The best shape of cluster for the Hubbard model on the Shastry–Sutherland lattice at n = 1

Spin-½ electrons move on an infinite two-dimensional lattice with sites A, B, C and D in each cell. Each cell's bonds, with the far end's cell offset in brackets, are of two types:
  α (sides): A–B, A–C, B–D, C–D, B–A(1,0), D–C(1,0), C–A(0,1), D–B(0,1), with t = 1
  β (dimers): A–D, B–C(1,−1), with t = 1.4
Each site has five bonds.

  H = −Σ_bonds t T_ij + Σ_sites U d_i,

with T_ij = Σ_σ (c†_iσ c_jσ + h.c.), n_i = n_i↑ + n_i↓ and d_i = n_i↑ n_i↓. Here U = 12. There is n = 1 electron per site, and e is the ground-state energy per site.

Which of these clusters of seven sites gives the highest lower bound on e? Sites are named by position, so B10 is site B of cell (1,0).
  (a) B01 C01 D01 C10 D10 B11 C11
  (b) A00 D00 A01 B01 D01 A11 B11
  (c) A01 B01 B02 C10 D10 A11 C11
  (d) A00 B00 B01 A10 C10 D10 A11
  (e) A00 B00 D00 B01 A10 B10 C10
  (f) A01 B01 C01 D01 B02 C10 C11
  (g) A00 B00 C00 D00 B01 C10 A11
  (h) A00 B00 C00 D00 A01 B01 C10
  (i) A01 B01 D01 B02 C10 A11 C11

Bounds are rounded outwards (lower ones down, upper ones up). Gaps come from the printed numbers.

Averaging a ground state over the lattice's symmetries keeps its energy and gives equivalent terms equal means. All sites are equivalent. So if a cluster operator h has the same total coefficient, for each type of term, as one cell of H − μ Σ n_i, then 4e − 4μ = ⟨h⟩, which is at least the lowest level λ of h over all sectors of particle number and Sᶻ. Each bound has its own best μ, and a cluster's means refer to a mixture of the lowest states of h with the right density. A cell has eight α bonds and two β bonds, so with the sites numbered as listed, equal weights are:
cluster | bonds | shape | weight of a bond (α, β) | of a site
(a) | α 13 23 37 45 56, β 14 | tree | 8/5, 2 | 4/7
(b) | α 24 34 45 46 67, β 12 35 | triangle, four dangling sites | 8/5, 1 | 4/7
(c) | α 12 26 45 46 67, β 24 37 | triangle, four dangling sites | 8/5, 1 | 4/7
(d) | α 12 24 37 45 56 57, β 35 46 | two triangles, two dangling sites | 4/3, 1 | 4/7
(e) | α 12 23 25 34 37 56 57, β 13 47 | two triangles, 4-ring, one dangling site | 8/7, 1 | 4/7
(f) | α 12 13 24 34 45 47, β 14 26 57 | three triangles, one dangling site | 4/3, 2/3 | 4/7
(g) | α 12 13 24 34 45 46 57 67, β 14 56 | four triangles | 1, 1 | 4/7
(h) | α 12 13 24 34 35 46 47 56, β 14 67 | three triangles, 4-ring | 1, 1 | 4/7
(i) | α 12 23 26 34 37 56 67, β 13 25 47 | three triangles, 4-ring | 8/7, 2/3 | 4/7

Upper bounds come from trial states. Uncorrelated sites, filled at random so as to minimize just the on-site terms, have energy 0. A Hartree–Fock state in a tripled cell (local spins up to 0.47, hardly any net spin) gives e ≤ −0.3640. Separate strips holding 13/15 of the bonds, in matrix-product states of bond dimension 120, give e ≤ −0.4526. A gap is the distance from a lower bound to −0.4526, relative to the energy 0.4526 gained over the uncorrelated sites.

Each bound is at its best μ. N lists the particle numbers in one optimal mixture, with uncertified probabilities.
cluster | equal weights | optimized weights | gap | N | seconds
(a) | −1.7563 | −1.3254 | 193% | 6 (0.05), 7 (0.90), 8 (0.05) | 2
(b) | −1.2993 | −0.9022 | 99% | 6 (0.03), 7 (0.94), 8 (0.03) | 2
(c) | −1.3692 | −0.9053 | 100% | 6 (0.03), 7 (0.94), 8 (0.03) | 2
(d) | −1.0774 | −0.8152 | 80% | 6 (0.04), 7 (0.92), 8 (0.04) | 3
(e) | −1.0226 | −0.7868 | 74% | 6 (0.047), 7 (0.906), 8 (0.047) | 2
(f) | −0.9635 | −0.6452 | 43% | 6 (0.037), 7 (0.927), 8 (0.036) | 2
(g) | −0.8022 | −0.6175 | 36% | 6 (0.015), 7 (0.969), 8 (0.016) | 1
(h) | −0.9089 | −0.6434 | 42% | 6 (0.025), 7 (0.950), 8 (0.025) | 3
(i) | −0.8753 | −0.7331 | 62% | 7 | 2

Cluster (g) is best either way. Reweighting helps (c) most, by 0.4639.

The weights of (a), at μ = 6, round to
  h = −3.43 T_13 − 3.3(T_23 + T_37)/2 − 1.2 T_45 − 0.07 T_56 − 2.8 T_14 + 15.71 d_1 + 1.16(d_2 + d_7)/2 + 19.94 d_3 + 10.56 d_4 + 0.67 d_5 − 0.04 d_6 − 7.86 n_1 − 0.58(n_2 + n_7)/2 − 9.97 n_3 − 5.28 n_4 − 0.33 n_5 + 0.02 n_6.
With 0, 1, 2, … electrons the lowest levels are about 0.00, −13.15, −22.55, −27.33, −28.76, −29.10, −29.299, −29.302, −29.299, −29.10, −28.75, −27.32, −22.54, −13.14, 0.00. The proved minimum gives e ≥ [−29.3018 + 6 × 4]/4 ≥ −1.3255. A separate certificate, not shown, has less rounded coefficients, and its own minimum over all particle numbers gives −1.3254.

The weights of (h), at μ = 6.59, round to
  h = −0.89 T_12 − 0.9 T_13 − 1.63 T_24 − 1.73 T_34 − 0.08 T_35 − 1.39 T_46 − 1.23 T_47 − 0.15 T_56 − 2.38 T_14 − 0.42 T_67 + 9.73 d_1 + 2.33 d_2 + 3.04 d_3 + 26.82 d_4 − 0.04 d_5 + 3.73 d_6 + 2.39 d_7 − 5.65 n_1 − 1.35 n_2 − 1.73 n_3 − 14.19 n_4 + 0.03 n_5 − 2.06 n_6 − 1.41 n_7.
The levels are about 0.00, −15.54, −22.79, −25.29, −27.07, −28.42, −28.934, −28.934, −28.928, −28.48, −27.36, −25.71, −23.32, −18.54, −4.72. The proved minimum gives e ≥ [−28.9341 + 6.59 × 4]/4 ≥ −0.6436. A separate certificate with less rounded coefficients gives −0.6434.

For (g), at μ = 6.36, h is the sum over rows of the coefficient times the average of the operators.
operators | equal share | mean at equal shares (uncertified) | optimized coefficient, rounded
T_ij on α bonds, total −8:
  T_12, T_13 | 1/4 | 0.34 | −1.19
  T_24, T_34 | 1/4 | 0.33 | −2.66
  T_45, T_46 | 1/4 | 0.31 | −3.24
  T_57, T_67 | 1/4 | 0.27 | −0.91
T_ij on β bonds, total −2.8:
  T_14 | 1/2 | 1.24 | −1.89
  T_56 | 1/2 | 1.26 | −0.91
d_i, total 48:
  d_1 | 1/7 | 0.07 | 6.78
  d_2, d_3 | 2/7 | 0.05 | 2.65
  d_4 | 1/7 | 0.08 | 25.81
  d_5, d_6 | 2/7 | 0.06 | 12.76
  d_7 | 1/7 | 0.03 | 0
n_i, total −25.44:
  n_1 | 1/7 | 0.98 | −3.69
  n_2, n_3 | 2/7 | 1.05 | −1.61
  n_4 | 1/7 | 0.97 | −13.26
  n_5, n_6 | 2/7 | 0.96 | −6.81
  n_7 | 1/7 | 1.03 | −0.07
The levels are about 0.00, −14.42, −20.32, −24.05, −26.81, −27.55, −27.915, −27.911, −27.906, −27.51, −26.67, −24.22, −20.51, −16.46, −2.88. The proved minimum gives e ≥ [−27.9148 + 6.36 × 4]/4 = −0.6187. A separate certificate with less rounded coefficients gives −0.6175. Equal weights let ⟨n_2⟩ exceed ⟨n_5⟩ by 0.09, and the optimum brings both to about 1.00.

The gap 0.1649 of (g) splits among the terms of H by the difference of their uncertified means:
term | coefficient per site | mean in the bound | in the best trial state | part of the gap
T_ij on α bonds | −2 | 0.44986 | 0.14352 | 0.613
T_ij on β bonds | −0.7 | 0.52403 | 0.85145 | −0.229
d_i | 12 | 0.05409 | 0.03587 | −0.219

Two shapes can share H, each adding its own λ. Pairing (g) with (a), (b), (c), (d), (e), (f), (h) or (i) gains nothing at this precision.

Result: −0.6175 ≤ e ≤ −0.4526, a gap of 36%. The lower bound comes from the separate certificate for cluster (g). The best mean-field energy found, −0.3640, is too high by 0.0886 to 0.2535.

With U tripled, the optimized bounds become (a) −0.4689, (b) −0.3154, (c) −0.3011, (d) −0.2452, (e) −0.2378, (f) −0.1916, (g) −0.1892, (h) −0.1910 and (i) −0.2220, so the lead is unchanged.